5 repelling beads joined by 6 springs

Classical beads a to e move in three dimensions. Each of the springs ab, bc, be, cd, ce, de has the energy r²/2, and each of the 10 pairs of beads adds 1/r, r being their distance. Springs can cross. Enclose the lowest energy E₀.

Bounds are rounded outwards (lower ones down, upper ones up), the best c down, and energies in other dimensions up. Gaps come from the printed bounds.

For any w > 0, 1/r ≥ m(w) − wr²/2 with m = (3/2)w^(1/3), and equality at w = 1/r³. Giving each pair a weight w leaves Σ m(w) plus a quadratic form in the positions, with the matrix Ω = L − L(w), where L is the springs' graph Laplacian and L(w) that of the weights. So Ω ⪰ 0 proves E₀ ≥ Σ m(w).

Equal weights. The degrees are 1, 3, 3, 2, 3, and det(λ − L) = λ(λ − 4)(λ³ − 8λ² + 18λ − 10). Its lowest nonzero root, 0.8299, must cover the eigenvalue 5w of L(w), so w = 0.1659 (rounded down) and E₀ ≥ 8.24.

Paths. There are 6, 3, 1 pairs at graph distances D = 1, 2, 3. Try w = c/D³. By Cauchy–Schwarz a pair's r² is at most D times the sum of r² along a shortest path, so it loads each spring there by c/D², shared equally among such paths. The loads, divided by c, are
ab: 1 + 2/4 + 1/9 = 1.6111
bc be: 1 + (3/2)/4 + (1/2)/9 = 1.4306
cd de: 1 + (1/2)/4 + (1/2)/9 = 1.1806
ce: 1
Loads up to 1 keep Ω ⪰ 0, so c ≈ 0.6207. The unrounded c gives m ≈ 1.2795, 0.6398, 0.4265 and E₀ ≥ 10.02. Testing Ω directly allows c = 0.6816, for 10.34.

Free weights. E is convex in the Gram matrix of the beads, so its minimum in 4 dimensions is easy to find, and its unrounded distances give the best w, here rounded down.
pairs | D | r | w | m
ab | 1 | 1.185 | 0.6 | 1.265149
bc be | 1 | 1.150 | 0.657 | 1.304006
cd de | 1 | 1.068 | 0.82 | 1.403985
ce | 1 | 0.936 | 1.21 | 1.598403
ac ae | 2 | 2.284 | 0.0839 | 0.656667
bd | 2 | 2.011 | 0.122 | 0.743951
ad | 3 | 3.196 | 0.0306 | 0.469172
Ω has the diagonal 0.202, 0.964, 0.229, 0.207, 0.229, and exact elimination finds only the positive pivots 0.202, 0.170, 0.01, 0.006. So E₀ ≥ 10.8059. Weights of 14 digits (<0.01 s) give 10.813357, and with the best of 150 descents in 3D,
10.813357 ≤ E₀ ≤ 10.813358.

Relative to the upper bound, the gap is 24% with equal weights, 7.3% with paths, 4.4% with the best c and under 0.0001% with free weights. The relaxed optimum spans 2 dimensions (numerically), with Σx² = 5.94, 0.438 along its principal axes. In a ground state the form ½ Σ Ω_ij x_i·x_j of the 14-digit weights can't exceed their gap, 1×10⁻⁶. Past its lowest 3, the eigenvalues of that Ω exceed 0.38, so the squared distances from a plane sum to at most 6×10⁻⁶. In 1D the best found is 11.520.